Raising a lower bound with T1 and T2 operators, a few at a time: 6 electrons in 5 orbitals of selenoformaldehyde with its C–Se bond stretched to 2.50 Å

Selenoformaldehyde (CH₂Se, SMILES C=[Se]), with its C–Se bond stretched from 1.74 to 2.50 Å. It lies in the yz plane. We keep 6 electrons in 5 localized RHF/def2-SVP orbitals, and freeze the other 36. Filled in the mean field: 1 = σ(C–Se), 2 = px(Se), 3 = py(Se). Empty: 4 = σ*(C–Se), 5 = px(C).

Let a_p and b_p remove an up and a down electron from orbital p, and E_pq = a_p†a_q + b_p†b_q. Then H = Σ h_pq E_pq + ½ Σ (pq|rs) (E_pq E_rs − δ_qr E_ps) is defined by these rounded integrals, with h_pq = h_qp and (pq|rs) = (qp|rs) = (rs|pq). Any others are set to zero. That can drop small repulsion integrals, apart from their mean field, which we add to h. With that and the rounding, this H is only a model of the active space. Energies are in millihartree.
h11 = −2155, h22 = −1937, h33 = −1944, h44 = −1929, h55 = −1708, h14 = 79, h25 = 41
(11|11) = 562, (11|22) = 275, (11|33) = 260, (11|44) = 367, (11|55) = 476, (22|22) = 391, (22|33) = 359, (22|44) = 348, (22|55) = 232, (33|33) = 421, (33|44) = 353, (33|55) = 207, (44|44) = 401, (44|55) = 300, (55|55) = 568
(12|12) = 11, (13|13) = 6, (14|14) = 90, (15|15) = 50, (23|23) = 22, (24|24) = 20, (25|25) = 34, (34|34) = 21, (35|35) = 2, (45|45) = 13
(11|14) = 110, (11|25) = 52, (22|14) = −47, (22|25) = −47, (33|14) = −57, (33|25) = −44, (44|14) = −18, (44|25) = −17, (55|14) = 121, (55|25) = 80
(12|15) = 16, (12|24) = −9, (12|45) = 9, (13|34) = −10, (14|25) = 43, (15|24) = 3, (15|45) = 23, (23|35) = −6, (24|45) = −3

E₀ is the lowest energy of this finite-basis H for 6 electrons with total spin 0. ⟨H⟩ is linear in the moments γ_pq = ⟨E_pq⟩ and Γ(pq|rs) = ⟨E_pq E_rs⟩ − δ_qr γ_ps, the spin-free one- and two-electron reduced density matrices (RDMs). As H is real, we can take the state to be real, with γ_pq = γ_qp and Γ(pq|rs) = Γ(rs|pq) = Γ(qp|sr). Minimizing ⟨H⟩ over all values of the moments that meet a chosen set of necessary conditions is a semidefinite program, and gives a lower bound (the variational 2-RDM method, or bootstrap).

Our operators are the excitations E_pq, the triplet excitations M_pq = √6 b_p†a_q, the singlet pairs S_pq = b_q a_p + b_p a_q, the triplet pairs T_pq = √6 a_q a_p, the hole pairs S† and T†, and c_p = √2 a_p and c†. The square roots only clear fractions. Averaging a state over all directions of its spin leaves γ and Γ unchanged, so we always do so, for trial states too. Then γ and Γ determine the averages of our operators' products, through ⟨a_p†a_q⟩ = γ_pq/2, ⟨a_p†b_r†b_s a_q⟩ = [2Γ(pq|rs) + Γ(ps|rq)]/6 and ⟨a_p†a_r†a_s a_q⟩ = [Γ(pq|rs) − Γ(ps|rq)]/6, and the same with a and b exchanged.

The N-representability conditions that we impose are:
- Sum rules, two for the number of electrons and one for the total spin: Σ γ_pp = 6, Σ_r Γ(pq|rr) = 5γ_pq and Σ_r Γ(pr|rq) = −γ_pq.
- The square O†O has ⟨O†O⟩ ≥ 0 for every real combination O of the operators in a chosen basis, so that their moment matrix ⟨A†B⟩ is positive semidefinite. It has a block for each type of operator, and the constant 1 counts as type E. Complete blocks give the P (S, T), Q (S†, T†) and G (E, M) conditions.

For a cubic operator O, the three-body terms cancel in the anticommutator {O†, O} = O†O + OO†, which we take as its square. So ⟨{O†, O}⟩ ≥ 0 is one more condition on the same moments (Erdahl). Cubic operators in the basis get blocks of their own, with entries ⟨{A†, B}⟩. The blocks Ec and Ma hold the products E_pq c_r (spin 1/2) and M_pq a_r (spin 3/2), and if complete they give the T2 condition. Sc and Ta hold S_pq c_r (spin 1/2) and T_pq a_r (spin 3/2), and give T1. Not all are independent, as S_pq c_r + S_qr c_p + S_rp c_q = 0.

This H is small enough to diagonalize, so we do that first. To make a trial state, we take the main kets of the exact lowest state, and optimize and round their amplitudes. This trial state, which we don't normalize, gives an upper bound. In its kets, pq creates the singlet pair a_p†b_q† + a_q†b_p†, and pp creates a_p†b_p†.
ψ = 100|11 22 33⟩ + 51|11 25 33⟩ − 35|14 25 33⟩ − 20|11 33 55⟩ − 17|14 22 33⟩ − 14|15 24 33⟩ − 11|22 33 44⟩ + 7|14 33 55⟩ − 6|11 33 44⟩ − 6|22 33 55⟩ − 6|25 33 44⟩ + 6|33 44 55⟩ − 5|11 22 44⟩
Its energy is U ≈ −7270.083, and its correlation energy, counted from its first ket, is 70. The orbitals hold 1.76, 1.50, 2.00, 0.24 and 0.50 electrons. By the gap we mean U minus the lower bound, and by a gain or loss a rise or fall of the lower bound. We also use E₀ to judge our progress and decide when to stop.

We start with every linear and quadratic operator in the basis. The bound is then −7276.57.

At each step we look for single operators or small groups that would rule out the current minimizer, and shortlist them, mainly by cheap estimates that use ψ. We try each candidate by solving again, and keep the one that raises the bound most per operator. Those that we show or work through are picked afterwards: the winner, and a sample that favours large gains and violations. Choices are made before rounding, and ties or very near ties are broken arbitrarily. Gains, losses and computed bounds follow from the rounded gaps, so a very small gain or loss shows as zero. Moments, matrix entries, weights and other diagnostics are each rounded from unrounded values, so they can disagree in the last digits, or show as zero when small. Numbers are computed in floating point unless they are called proved. Proved bounds are rounded outwards, and the windows between them come from the printed numbers, as do percentages. By the minimizer we mean the optimal moments, taken near their analytic centre if they aren't unique.

In tables, O combines the new operators, and perhaps some already in the basis, so that its square has a negative average at the minimizer.

Steps 1 and 2, showing only what we keep:
step | gap | add | O | ⟨{O†, O}⟩ | in ψ | gain
1 | 6.49 | M21a4, M44a5 | M21a4 + 0.2 M44a5 | −0.053 | 0.0059 | 0.93
2 | 5.56 | M11a2, M11a5, M12a4, M14a5, M41a2 | M11a2 + M12a4 + 0.8 M11a5 − 0.4 M14a5 − 0.3 M41a2 | −0.19 | 0.028 | 1.45

The dual solution is a certificate: it writes ⟨H⟩ as the bound plus nonnegative terms, such as weighted squares. A term's slack is its value in ψ, so the slacks add up to the gap and show where the bound, or ψ, falls short. In a tight certificate, an operator's square can therefore have a large weight only if the operator nearly annihilates ψ. A certificate's split into squares isn't unique, so squares that we quote in different places can come from different splits. If a square averages to −v at the minimizer, forcing it up to zero should raise the bound by about kv²/2, where k is its stiffness. A new operator often gains more than that, since it allows other squares too. One extra solve gives the stiffness of every square: 1/k = gᵀ(∇²Φ)⁻¹g, where g is the gradient of that average with respect to the independent moments, and Φ = −μ Σ log det is the interior-point solver's barrier, summed over the blocks and scalar inequalities, at the central path's point with μ = gap/200.

Step 3. The gap is 4.11. We try 22 candidates, and show 8.
Slack in each block or other part of the certificate, leaving out any that rounds to zero: E 1.85, M 0.11, S 0.29, S† 1.57, T† 0.07, Ma 0.22.
Terms with most slack, taking at most one from each block: the square of E55 + 0.85 E14 + 0.83 E11 − 1.95 + … with weight 160 has 1.3; the square of S11† − 0.32 S14† + 0.24 S44† + 0.14 S22† + … with weight 47 has 0.8.
(a) The minimizer has Γ(11|55) = 0.74 (0.78 in ψ) and Γ(45|45) = 0.031 (0.018 in ψ; coefficient 13 in ⟨H⟩, counting every term with this moment). For A = S55c1, B = S44c1 and C = S25c1,
⟨{A†, A}⟩ = 8 − 4γ11 − 8γ55 + 4Γ(11|55) + 4Γ(55|55) = 0.31
⟨{A†, B}⟩ = 4Γ(45|45) = 0.126, ⟨{B†, B}⟩ = 8 − 4γ11 − 8γ44 + 4Γ(11|44) + 4Γ(44|44) = 0.03
⟨{A†, C}⟩ = −4γ25 + 2Γ(11|25) + 4Γ(25|55) = −0.72, ⟨{B†, C}⟩ = 4Γ(24|54) = −0.15, ⟨{C†, C}⟩ = 4 − 2γ11 − 2γ22 − 2γ55 + Γ(11|22) + Γ(11|55) + 2Γ(22|55) + 2Γ(25|52) = 1.60
So O = A − 0.9B + 0.4C has ⟨{O†, O}⟩ = −0.10, against 0.045 in ψ.
Adding S25c1, S44c1 and S55c1 would give the enlarged matrix the lowest eigenvalue −0.056, whose eigenvector's square has stiffness 170, which suggests a gain of 0.27. They gain 0.27, though none of them helps alone.
(b) The minimizer has Γ(44|55) = 0.230 (0.207 in ψ) and γ55 = 0.487 (0.499 in ψ). For A = M51a4, B = M44a5, C = M41a5 and D = M14a5,
⟨{A†, A}⟩ = 3γ55 + Γ(11|44) − 2Γ(11|55) − Γ(14|41) − Γ(15|51) − 2Γ(44|55) − Γ(45|54) = 0.0320
⟨{A†, B}⟩ = 3Γ(15|45) = 0.0220, ⟨{B†, B}⟩ = 3γ44 − 3Γ(44|44) − Γ(44|55) − 2Γ(45|54) = 0.366
⟨{A†, C}⟩ = −3Γ(45|45) = −0.094, ⟨{B†, C}⟩ = −3Γ(14|44) + Γ(14|55) − Γ(15|54) = −0.445, ⟨{C†, C}⟩ = 3γ44 − 2Γ(11|44) + Γ(11|55) − Γ(14|41) − Γ(15|51) − 2Γ(44|55) − Γ(45|54) = 0.895
⟨{A†, D}⟩ = 3Γ(15|15) = −0.199, ⟨{B†, D}⟩ = 3γ14 − 3Γ(14|44) − 2Γ(14|55) − Γ(15|54) = −0.827, ⟨{C†, D}⟩ = −3Γ(14|14) = 0.65, ⟨{D†, D}⟩ = 3γ11 − 2Γ(11|44) − 2Γ(11|55) − Γ(14|41) − Γ(15|51) + Γ(44|55) − Γ(45|54) = 3.84
So O = A + 0.6B + 0.3C + 0.12D has ⟨{O†, O}⟩ = −0.011, against 0.021 in ψ.
Adding M41a5 and M51a4 would give eigenvalue −0.039 and stiffness 170, so we expect 0.13. They gain 0.47, and separately they gain 0.14 and 0.13.
Gains from other candidates: M22a5 → 0.10; M32a3 → 0.04; M33a5 → 0.10; M51a4 → 0.13; M52a5 → 0.10; S15c2 and S55c1 → 0.03.
We keep M41a5 and M51a4.

Step 4. The gap is 3.64. We try 22 candidates, and show 8.
(a) The minimizer has Γ(14|52) = 0.04 (−0.01 in ψ; coefficient 86 in ⟨H⟩) and Γ(11|55) = 0.760 (0.783 in ψ). For A = S55c1, B = S25c4 and C = S55c4,
⟨{A†, A}⟩ = 8 − 4γ11 − 8γ55 + 4Γ(11|55) + 4Γ(55|55) = 0.30
⟨{A†, B}⟩ = 2Γ(14|52) = 0.082, ⟨{B†, B}⟩ = 4 − 2γ22 − 2γ44 − 2γ55 + Γ(22|44) + 2Γ(22|55) + 2Γ(25|52) + Γ(44|55) = 1.64
⟨{A†, C}⟩ = −4γ14 + 4Γ(14|55) = 0.521, ⟨{B†, C}⟩ = −4γ25 + 2Γ(25|44) + 4Γ(25|55) = −2.28, ⟨{C†, C}⟩ = 8 − 4γ44 − 8γ55 + 4Γ(44|55) + 4Γ(55|55) = 4.17
So O = A − 0.8B − 0.6C has ⟨{O†, O}⟩ = −0.094, against 0.030 in ψ.
Adding S25c4, S55c1 and S55c4 would give eigenvalue −0.050 and stiffness 140, so we expect 0.18. They gain 0.17, though none of them helps alone.
(b) The minimizer has Γ(22|22) = 1.10 (1.06 in ψ). For A = M22a5, B = M44a5 and C = M12a4,
⟨{A†, A}⟩ = 3γ22 − 3Γ(22|22) − Γ(22|55) − 2Γ(25|52) = 0.070
⟨{A†, B}⟩ = −Γ(22|44) − 2Γ(24|42) = 0.167, ⟨{B†, B}⟩ = 3γ44 − 3Γ(44|44) − Γ(44|55) − 2Γ(45|54) = 0.36
⟨{A†, C}⟩ = −2Γ(12|54) − Γ(14|52) = 0.144, ⟨{B†, C}⟩ = Γ(12|54) + 2Γ(14|52) = −0.01, ⟨{C†, C}⟩ = 3γ11 − 2Γ(11|22) − 2Γ(11|44) − Γ(12|21) − Γ(14|41) + Γ(22|44) − Γ(24|42) = 0.94
So O = A − 0.4B − 0.2C has ⟨{O†, O}⟩ = −0.028, against 0.0083 in ψ.
Adding M22a5 would give eigenvalue −0.027 and stiffness 330, so we expect 0.12. It gains 0.19.
(c) The minimizer has Γ(22|44) = 0.305 (0.276 in ψ) and Γ(44|55) = 0.230 (0.207 in ψ). For A = M42a5 and B = M52a4,
⟨{A†, A}⟩ = 3γ44 − 2Γ(22|44) + Γ(22|55) − Γ(24|42) − Γ(25|52) − 2Γ(44|55) − Γ(45|54) = 0.001
⟨{A†, B}⟩ = −3Γ(45|45) = −0.069, ⟨{B†, B}⟩ = 3γ55 + Γ(22|44) − 2Γ(22|55) − Γ(24|42) − Γ(25|52) − 2Γ(44|55) − Γ(45|54) = 0.26
So O = A + 0.2B has ⟨{O†, O}⟩ = −0.016, against 0.010 in ψ.
Adding M42a5 and M52a4 would give eigenvalue −0.016 and stiffness 210, so we expect 0.03. They gain 0.04, though neither helps alone.
Gains from other candidates: M32a3 → 0.11; M33a5 → 0.19; M42a4 → 0.19; M52a5 → 0.08; S15c2 and S55c1 → 0.02.
We keep M22a5, which takes two electrons from px(Se) and px(C) and puts one into px(Se).

Step 5. The gap is 3.45. We try 22 candidates, and show 7.
The off-diagonal moments that lower the minimizer's energy most, relative to ψ, are Γ(14|25) = −0.526 (−0.494 in ψ; coefficient 86 in ⟨H⟩), Γ(14|14) = −0.211 (−0.180 in ψ; coefficient 90 in ⟨H⟩) and Γ(14|55) = −0.277 (−0.267 in ψ; coefficient 242 in ⟨H⟩).
Gains from some candidates: M21a5, M22a4 and M24a5 → 0.17; M32a3 → 0.05; M42a4 → 0.13; M52a5 → 0.13; S14c2, S14c5 and S15c4 → 0.10; S14c2, S15c4 and S45c1 → 0.10; S45c2, S55c1 and S55c4 → 0.18.
A larger group can help where its members can't. So when progress is slow, we may also add many of a block's operators at once, and repeatedly drop those that the certificate needs least. Of the groups along the way that are small enough for one step (never over 14) and keep over 15% of the gain that the pruning starts with, we take the one that gains most per operator. Blocks that are hardly violated or lack fewer than four operators are left out. A dash means that the operators added gain too little to be worth pruning, or that pruning left no such group. In block Ec the pruning starts from only 64 of the missing operators.
block | lowest eigenvalue if complete | missing operators | gain from all | group left by pruning | its gain | per operator
Ec | −0.067 | 125 | 2.51 | E11c1, E11c4, E14c4, E21c2, E22c4, E24c5, E25c1, E31c3, E41c4, E51c5, E52c1, E52c4, E55c1, E55c4 | 0.64 | 0.046
Ma | −0.058 | 40 | 1.14 | M11a4, M21a5, M22a4, M24a5, M31a3, M42a4 | 0.72 | 0.12
Sc | −0.10 | 50 | 1.20 | S15c4, S22c1, S22c4, S25c1, S44c1, S44c2, S45c1, S55c1 | 0.62 | 0.078
We keep M42a4, which takes two electrons from px(Se) and σ*(C–Se) and puts one into σ*(C–Se).

Step 6. The gap is 3.32. We try 20 candidates, and show 8.
The minimizer has Γ(14|52) = 0.04 (−0.01 in ψ; coefficient 86 in ⟨H⟩) and Γ(12|54) = −0.093 (−0.060 in ψ; coefficient 18 in ⟨H⟩). For A = M21a5, B = M22a4 and C = M24a5,
⟨{A†, A}⟩ = 3γ22 − 2Γ(11|22) + Γ(11|55) − Γ(12|21) − Γ(15|51) − 2Γ(22|55) − Γ(25|52) = 0.252
⟨{A†, B}⟩ = Γ(12|54) − Γ(14|52) = −0.134, ⟨{B†, B}⟩ = 3γ22 − 3Γ(22|22) − Γ(22|44) − 2Γ(24|42) = 1.45
⟨{A†, C}⟩ = −Γ(12|24) − 2Γ(14|22) + Γ(14|55) − Γ(15|54) = 0.399, ⟨{B†, C}⟩ = 3Γ(22|25) + Γ(24|45) − Γ(25|44) = 1.73, ⟨{C†, C}⟩ = 3γ22 − 2Γ(22|44) − 2Γ(22|55) − Γ(24|42) − Γ(25|52) + Γ(44|55) − Γ(45|54) = 3.09
So O = A + 0.7B − 0.5C has ⟨{O†, O}⟩ = −0.063, against 0.030 in ψ.
Adding M21a5, M22a4 and M24a5 would give eigenvalue −0.034 and stiffness 340, so we expect 0.20. They gain 0.23, though none of them helps alone.
Other candidates:
add | lowest eigenvector of the enlarged matrix | eigenvalue −v | eigenvector's square in ψ | k | kv²/2 | gain
M11a4, M21a5, M24a5 | 0.8 M11a4 − 0.6 M21a5 + 0.09 M24a5 | −0.020 | 0.0073 | 800 | 0.16 | 0.19
M32a3 | 0.7 M11a2 − 0.3 M42a4 − 0.3 M32a3 − 0.3 M11a5 + … | −0.0043 | 0.0018 | 4800 | 0.04 | 0.14
M52a5 | 0.7 M11a2 + 0.6 M52a5 − 0.2 M11a5 + 0.2 M44a5 + … | −0.010 | 0.0022 | 560 | 0.03 | 0.14
S15c2, S22c1 | S15c2 + 0.2 S22c1 | −0.012 | 0.0029 | 290 | 0.02 | 0.04
S15c2, S55c1 | 0.7 S15c2 − 0.7 S55c1 | −0.0037 | 0.055 | 200 | <0.01 | 0.01
S25c4, S55c1, S55c4 | 0.7 S55c1 − 0.6 S25c4 − 0.4 S55c4 | −0.047 | 0.017 | 190 | 0.21 | 0.23
S45c2, S55c1, S55c4 | 0.7 S55c1 + 0.6 S45c2 − 0.3 S55c4 | −0.041 | 0.015 | 190 | 0.16 | 0.19
We keep M32a3, which takes two electrons from px(Se) and py(Se) and puts one into py(Se). The new certificate has M32a3 in the square of M11a2 − 0.6 M11a5 + 0.38 M41a5 − 0.37 M32a3 − 0.36 M22a5 + …, with weight 23, and its cross terms with M32a3 supply all of the coefficient −12 of Γ(23|35) in ⟨H⟩.

Step 7. The gap is 3.18. We try 22 candidates, and show 7.
The minimizer has Γ(11|55) = 0.756 (0.783 in ψ) and γ44 = 0.255 (0.245 in ψ). For A = S15c4, B = S12c4 and C = S45c1,
⟨{A†, A}⟩ = 4 − 2γ11 − 2γ44 − 2γ55 + Γ(11|44) + 2Γ(11|55) + 2Γ(15|51) + Γ(44|55) = 0.029
⟨{A†, B}⟩ = −2γ25 + 2Γ(11|25) + 2Γ(12|51) + Γ(25|44) = −0.084, ⟨{B†, B}⟩ = 4 − 2γ11 − 2γ22 − 2γ44 + 2Γ(11|22) + Γ(11|44) + 2Γ(12|21) + Γ(22|44) = 0.48
⟨{A†, C}⟩ = −2 + γ11 + γ44 + γ55 − Γ(11|55) + Γ(14|41) − Γ(15|51) − Γ(44|55) − Γ(45|54) = 0.116, ⟨{B†, C}⟩ = γ25 − Γ(11|25) − Γ(12|51) − Γ(24|45) − Γ(25|44) = 0.00, ⟨{C†, C}⟩ = 4 − 2γ11 − 2γ44 − 2γ55 + Γ(11|44) + Γ(11|55) + 2Γ(44|55) + 2Γ(45|54) = 0.48
So O = A + 0.2B − 0.2C has ⟨{O†, O}⟩ = −0.013, against 0.0036 in ψ.
Adding S12c4, S15c4 and S45c1 would give eigenvalue −0.012 and stiffness 1300, so we expect 0.09. They gain 0.05, though none of them helps alone.
Other candidates:
add | eigenvector | −v | in ψ | k | kv²/2 | gain
M11a4, M21a5, M24a5 | 0.8 M11a4 − 0.6 M21a5 + 0.09 M24a5 | −0.019 | 0.0072 | 800 | 0.14 | 0.13
M21a5, M22a4, M24a5 | 0.8 M21a5 + 0.5 M22a4 − 0.4 M24a5 | −0.035 | 0.014 | 350 | 0.21 | 0.19
S11c3, S14c3, S44c3 | 0.9 S44c3 + 0.3 S14c3 + 0.2 S11c3 | −0.026 | 0.039 | 45 | 0.02 | 0.03
S15c2, S22c1 | S15c2 + 0.2 S22c1 | −0.0085 | 0.0029 | 320 | 0.01 | 0.01
S25c4, S55c1, S55c4 | 0.7 S55c1 − 0.6 S25c4 − 0.4 S55c4 | −0.058 | 0.018 | 190 | 0.32 | 0.33
S45c2, S55c1, S55c4 | 0.8 S55c1 + 0.6 S45c2 − 0.3 S55c4 | −0.051 | 0.016 | 170 | 0.22 | 0.23
We keep S25c4, S55c1 and S55c4. To see why S25c4 and S55c4 go together, note that (S25c4)†|11 25 33⟩ = −(S55c4)†|11 22 33⟩. These kets have amplitudes 51 and 100 in ψ, so they cancel in the adjoint of S25c4 + 0.51 S55c4. Its square averages to 0.39 in ψ, against 1.7 for S25c4 alone. The new certificate has S55c4 in the square of S55c1 − 0.85 S25c4 − 0.59 S55c4, with weight 4.7.

Step 8. The gap is 2.847. We try 22 candidates, and show 8.
Terms with most slack: the square of E55 + 0.94 E14 + 0.81 E11 − 1.81 + … with weight 143 has 1.2; the square of S11† − 0.26 S14† + 0.21 S44† − 0.12 S33† + … with weight 54 has 0.6.
(a) The minimizer has γ11 = 1.748 (1.757 in ψ) and Γ(12|51) = −0.463 (−0.479 in ψ; coefficient 32 in ⟨H⟩). For A = M11a4, B = M54a5 and C = M24a5,
⟨{A†, A}⟩ = 3γ11 − 3Γ(11|11) − Γ(11|44) − 2Γ(14|41) = 0.104
⟨{A†, B}⟩ = Γ(11|55) + 2Γ(15|51) = −0.190, ⟨{B†, B}⟩ = 3γ55 − Γ(44|55) − 2Γ(45|54) − 3Γ(55|55) = 1.034
⟨{A†, C}⟩ = Γ(11|25) + 2Γ(12|51) = −0.084, ⟨{B†, C}⟩ = 3γ25 − Γ(24|45) − 2Γ(25|44) − 3Γ(25|55) = 1.647, ⟨{C†, C}⟩ = 3γ22 − 2Γ(22|44) − 2Γ(22|55) − Γ(24|42) − Γ(25|52) + Γ(44|55) − Γ(45|54) = 3.04
So O = A + 0.9B − 0.43C has ⟨{O†, O}⟩ = −0.041, against 0.0076 in ψ.
Adding M11a4, M24a5 and M54a5 would give eigenvalue −0.021 and stiffness 440, so we expect 0.10. They gain 0.073, though none of them helps alone.
(b) The minimizer has Γ(14|52) = 0.03 (−0.01 in ψ; coefficient 86 in ⟨H⟩). For A = S55c1, B = S25c4, C = S55c4 and D = S12c5,
⟨{A†, A}⟩ = 8 − 4γ11 − 8γ55 + 4Γ(11|55) + 4Γ(55|55) = 0.347
⟨{A†, B}⟩ = 2Γ(14|52) = 0.064, ⟨{B†, B}⟩ = 4 − 2γ22 − 2γ44 − 2γ55 + Γ(22|44) + 2Γ(22|55) + 2Γ(25|52) + Γ(44|55) = 1.647
⟨{A†, C}⟩ = −4γ14 + 4Γ(14|55) = 0.496, ⟨{B†, C}⟩ = −4γ25 + 2Γ(25|44) + 4Γ(25|55) = −2.252, ⟨{C†, C}⟩ = 8 − 4γ44 − 8γ55 + 4Γ(44|55) + 4Γ(55|55) = 4.07
⟨{A†, D}⟩ = 2γ25 − 2Γ(11|25) − 2Γ(12|51) − 2Γ(25|55) = 0.439, ⟨{B†, D}⟩ = γ14 − Γ(12|24) − Γ(14|22) + Γ(15|54) = −0.219, ⟨{C†, D}⟩ = −2Γ(14|25) − 2Γ(15|24) = 0.903, ⟨{D†, D}⟩ = 4 − 2γ11 − 2γ22 − 2γ55 + 2Γ(11|22) + Γ(11|55) + 2Γ(12|21) + Γ(22|55) = 0.71
So O = A − 0.6B − 0.4C − 0.3D has ⟨{O†, O}⟩ = −0.025, against 0.0014 in ψ.
Adding S12c5 would give eigenvalue −0.016 and stiffness 740, so we expect 0.095. It gains 0.112.
Gains from other candidates: M11a4, M22a4 and M24a5 → 0.009; S12c4, S14c5 and S15c4 → 0.033; S12c4, S15c4 and S45c1 → 0.033; S22c1 → 0.009; S25c1 → 0.075; S44c1 → 0.007.
We keep S12c5, which takes three electrons from σ(C–Se), px(Se) and px(C).

Step 9. The gap is 2.735. We try 24 candidates, and show 6.
Gains from some candidates: M11a4, M24a5 and M54a5 → 0.087; S11c4 and S22c1 → 0.122; S15c2 and S22c1 → 0.082; S15c2, S22c1 and S24c5 → 0.201; S22c4 → 0.017; S44c1 → 0.016.
We again add many operators at once and prune them. In block Ec the pruning starts from only 64 of the missing operators.
block | lowest eigenvalue if complete | missing operators | gain from all | group left by pruning | its gain | per operator
Ec | −0.035 | 125 | 1.794 | – | – | –
Ma | −0.034 | 38 | 0.436 | M11a4, M21a5, M24a5, M41a4, M51a2, M54a5 | 0.199 | 0.033
Sc | −0.030 | 46 | 0.503 | S11c4, S15c4, S22c1, S25c1, S33c1, S44c1, S44c2, S45c1, S45c2 | 0.377 | 0.042
We keep S15c2, S22c1 and S24c5.

Step 10. The gap is 2.534. We try 14 candidates, and show 6.
(a) The minimizer has γ44 = 0.261 (0.245 in ψ). For A = S44c1, B = S25c4, C = S55c4 and D = S33c1,
⟨{A†, A}⟩ = 8 − 4γ11 − 8γ44 + 4Γ(11|44) + 4Γ(44|44) = 0.0318
⟨{A†, B}⟩ = −2Γ(12|45) − 2Γ(15|42) = 0.126, ⟨{B†, B}⟩ = 4 − 2γ22 − 2γ44 − 2γ55 + Γ(22|44) + 2Γ(22|55) + 2Γ(25|52) + Γ(44|55) = 1.67
⟨{A†, C}⟩ = −4Γ(15|45) = −0.044, ⟨{B†, C}⟩ = −4γ25 + 2Γ(25|44) + 4Γ(25|55) = −2.25, ⟨{C†, C}⟩ = 8 − 4γ44 − 8γ55 + 4Γ(44|55) + 4Γ(55|55) = 4.01
⟨{A†, D}⟩ = 4Γ(34|34) = −0.349, ⟨{B†, D}⟩ = 0, ⟨{C†, D}⟩ = 0, ⟨{D†, D}⟩ = 8 − 4γ11 − 8γ33 + 4Γ(11|33) + 4Γ(33|33) = 6.92
So O = A − 0.25B − 0.13C + 0.05D has ⟨{O†, O}⟩ = −0.011, against 0.0085 in ψ.
Adding S33c1 and S44c1 would give eigenvalue −0.015 and stiffness 480, so we expect 0.054. They gain 0.077, and separately they gain 0.002 and 0.010.
(b) The minimizer has γ11 = 1.746 (1.757 in ψ) and Γ(15|51) = −0.485 (−0.478 in ψ; coefficient 50 in ⟨H⟩). For A = M11a4, B = M54a5 and C = M24a5,
⟨{A†, A}⟩ = 3γ11 − 3Γ(11|11) − Γ(11|44) − 2Γ(14|41) = 0.105
⟨{A†, B}⟩ = Γ(11|55) + 2Γ(15|51) = −0.184, ⟨{B†, B}⟩ = 3γ55 − Γ(44|55) − 2Γ(45|54) − 3Γ(55|55) = 1.055
⟨{A†, C}⟩ = Γ(11|25) + 2Γ(12|51) = −0.091, ⟨{B†, C}⟩ = 3γ25 − Γ(24|45) − 2Γ(25|44) − 3Γ(25|55) = 1.645, ⟨{C†, C}⟩ = 3γ22 − 2Γ(22|44) − 2Γ(22|55) − Γ(24|42) − Γ(25|52) + Γ(44|55) − Γ(45|54) = 3.01
So O = A + 0.8B − 0.4C has ⟨{O†, O}⟩ = −0.013, against 0.0066 in ψ.
Adding M11a4, M24a5 and M54a5 would give eigenvalue −0.0070 and stiffness 1600, so we expect 0.039. They gain 0.053, though none of them helps alone.
Gains from other candidates: S11c4 → 0.036; S12c4, S14c5 and S15c4 → 0.014; S22c4 → 0.022; S44c1 → 0.010.
We keep S33c1 and S44c1.

Step 11. The gap is 2.457. We try 10 candidates, and show 5.
Slack by part: E 1.21, M 0.05, S 0.08, S† 0.89, Ma 0.07, Sc 0.16.
add | eigenvector | −v | in ψ | k | kv²/2 | gain
M11a4, M24a5, M54a5 | 0.7 M11a4 + 0.6 M54a5 − 0.3 M24a5 | −0.0029 | 0.0036 | 1800 | 0.008 | 0.017
S11c4 | 0.5 S44c1 − 0.5 S11c4 − 0.4 S25c4 + 0.3 S55c1 + … | −0.0083 | 0.0082 | 1300 | 0.045 | 0.076
S11c4, S22c4, S33c4 | 0.6 S11c4 + 0.4 S25c4 − 0.4 S44c1 + 0.3 S55c4 + … | −0.013 | 0.011 | 750 | 0.063 | 0.138
S14c2, S15c4, S45c1 | S15c4 − 0.3 S45c1 − 0.1 S14c2 | −0.0028 | 0.0041 | 2000 | 0.008 | 0.016
S22c4 | 0.7 S24c5 − 0.4 S15c2 + 0.3 S44c1 + 0.2 S22c4 + … | −0.0016 | 0.0045 | 2200 | 0.003 | 0.025
We keep S11c4, which takes three electrons from σ(C–Se) and σ*(C–Se).

Step 12. The gap is 2.381. We try 10 candidates, and show 5.
add | eigenvector | −v | in ψ | k | kv²/2 | gain
M11a4, M21a5, M54a5 | 0.9 M11a4 − 0.4 M21a5 + 0.2 M54a5 | −0.00050 | 0.0060 | 3600 | <0.001 | 0.001
M11a4, M24a5, M54a5 | 0.7 M11a4 + 0.6 M54a5 − 0.3 M24a5 | −0.0027 | 0.0037 | 1800 | 0.007 | 0.014
S14c2, S14c5, S15c4 | S15c4 + 0.2 S14c5 − 0.1 S14c2 | −0.00063 | 0.0026 | 5300 | 0.001 | 0.003
S22c4 | 0.6 S24c5 − 0.4 S15c2 + 0.3 S44c1 + 0.3 S22c4 + … | −0.0024 | 0.0074 | 2300 | 0.007 | 0.039
S33c4 | 0.5 S25c4 + 0.4 S11c4 − 0.4 S44c1 − 0.06 S33c4 + … | −0.0020 | 0.0074 | 6700 | 0.013 | 0.025
We keep S22c4, which takes three electrons from px(Se) and σ*(C–Se).

With 23 operators added, the bound is −7272.425 and the gap is 2.342. We stop here, after trying two more steps and undoing them, because they gain little per operator. The first one's best candidate, S33c4, would gain only 0.023. Adding many operators at once and pruning them gives no better small group.

To judge what completing one block would gain, we can add up kv²/2 over the negative eigenvectors that it would have at the last minimizer:
block | lowest eigenvalue | Σ kv²/2 | gain
Ec | −0.016 | 1.3 | 1.401
Ma | −0.0073 | 0.073 | 0.138
Sc | −0.0068 | 0.050 | 0.110
Ta | 0 | 0 | 0.000
Completing every cubic block would leave a gap of 0.932.

The sum-of-squares certificate for the conditions that we chose, rounded to rational numbers and verified in exact arithmetic, proves E₀ ≥ −7272.426. These are some of its main squares:
weight | operator | slack
22 | M21a4 − 0.57 M11a2 + 0.49 M42a4 − 0.25 M44a5 + … | 0.003
16 | M44a5 + 0.97 M11a5 − 0.51 M42a4 − 0.45 M41a5 + … | 0.01
14 | S24c5 − 0.58 S15c2 − 0.54 S55c1 + 0.39 S44c1 + … | 0.09
8.1 | M11a2 − 0.48 M42a4 − 0.38 M22a5 + 0.25 M12a4 + … | 0.01
7.8 | S44c1 − 0.59 S25c4 + 0.58 S15c2 − 0.4 S11c4 + … | 0.10
4.6 | S55c1 − 0.85 S15c2 − 0.8 S25c4 − 0.45 S55c4 + … | 0.07
Note that (M44a5)†|14 25 33⟩ = −(M11a5)†|14 25 33⟩ and (M44a5)†|15 24 33⟩ = (M11a5)†|14 25 33⟩. In ψ, |14 25 33⟩ and |15 24 33⟩ have amplitudes −35 and −14, so they cancel in the adjoint of M44a5 + 0.6 M11a5. Its square averages to 0.016 in ψ, against 0.36 for M44a5 alone.
Note that M11a2|14 25 33⟩ = M42a4|14 25 33⟩ and M11a2|15 24 33⟩ = −M42a4|14 25 33⟩. In ψ, |14 25 33⟩ and |15 24 33⟩ have amplitudes −35 and −14, so they cancel in M11a2 − 0.6 M42a4. Its square averages to 0.016 in ψ, against 0.36 for M11a2 alone.

With the trial state, we have proved −7272.426 ≤ E₀ ≤ −7270.082, a window of 2.344, or 3.3% of ψ's correlation energy. Our earlier diagonalization gave E₀ ≈ −7270.133, so the lower bound is off by 2.293 and the upper by 0.051.